Inner projections for two particles in a three-dimensional trap, with Lorentzian repulsion

Two particles in ℝ³ have H = ½(p₁² + p₂² + r₁² + r₂²) + V in oscillator units, with V = 30/(4 + r²) at distance r. E is the lowest level with relative angular momentum 4 (as for bosons) and an unexcited centre of mass.

Bounds are rounded outwards (lower ones down, upper ones up); a tiny safety margin can shift even round values. Gaps come from the printed numbers.

Write the state as f(r) times the free r⁴ exp(−r²/4). On f, H = 7 + K + V, and means ⟨…⟩ have the weight r¹⁰ exp(−r²/2). Here Krᵏ = k rᵏ − k(k + 9) rᵏ⁻², so Kr² = −22 + 2r² and Kr³ = −36r + 3r³. Its levels are 0, 2, 4, … ⟨Krᵏ⟩ = 0 and ⟨r⟩ = μ = (256/63)√(2/π) ≈ 3.242198 give ⟨r²⟩ = 11, ⟨r³⟩ = 12μ, ⟨r⁴⟩ = 143, ⟨r⁵⟩ = 168μ, ⟨r⁶⟩ = 2145, ⟨r⁷⟩ = 2688μ and ⟨r⁸⟩ = 36465.

Schwarz's inequality gives V ≥ |g⟩⟨g|/⟨g²/V⟩ for any g. Choosing g = (K − ε)f makes this weaker repulsion solvable: it lifts as many of K's levels above ε as the quadratic form G = ⟨fg⟩ + ⟨g²/V⟩ has negative directions. Try f = 1, with Kf = 0 and 1/V = (4 + r²)/30:
⟨(4 + r²)f²⟩ = ⟨4 + r²⟩ = 4 + 11 = 15.
So G = (1/2)ε² − ε, negative from 0 to 2.000. Hence E − 7 ≥ 2.000.

At ε = 1.999, one level must be lifted:
f = 1 + 0.051r² − 0.000007r³
g ≈ −3.121 + 0.000252r + 0.000051r² − 7.00700×10⁻⁶r³ (used unrounded)
⟨fg⟩ ≈ ⟨−3.121 + 0.000252r − 0.15912r² + 0.000027692r³ + 2.59924×10⁻⁶r⁴ − 3.57714×10⁻⁷r⁵ + 4.90490×10⁻¹¹r⁶⟩ ≈ −4.86925
⟨g²/V⟩ ≈ ⟨1.29875 − 0.000209731r + 0.324646r² − 0.0000465977r³ − 0.0000106094r⁴ + 1.45868×10⁻⁶r⁵ − 2.44712×10⁻¹¹r⁶ − 2.38238×10⁻¹¹r⁷ + 1.63660×10⁻¹²r⁸⟩ ≈ 4.86664.
G ≈ −0.00261 < 0, so E − 7 ≥ 1.999. Bazley's projection on 1 and 2 of K's eigenfunctions gives 2.000000000 and 2.000000000.

Building f from the first n of 1, r², r³, …, with Rayleigh–Ritz in the same, encloses E − 7. Gaps are relative to V's shift of this level, about 2.00.
n | lower | upper | gap | time
2 | 1.99999999999 | 2.00000000001 | 1.0×10⁻⁹% | 5 ms
3 | 1.99999999999 | 2.00000000001 | 1.0×10⁻⁹% | 8 ms
So, with Bazley's lower bound, 9.000000000 ≤ E ≤ 9.00000000001.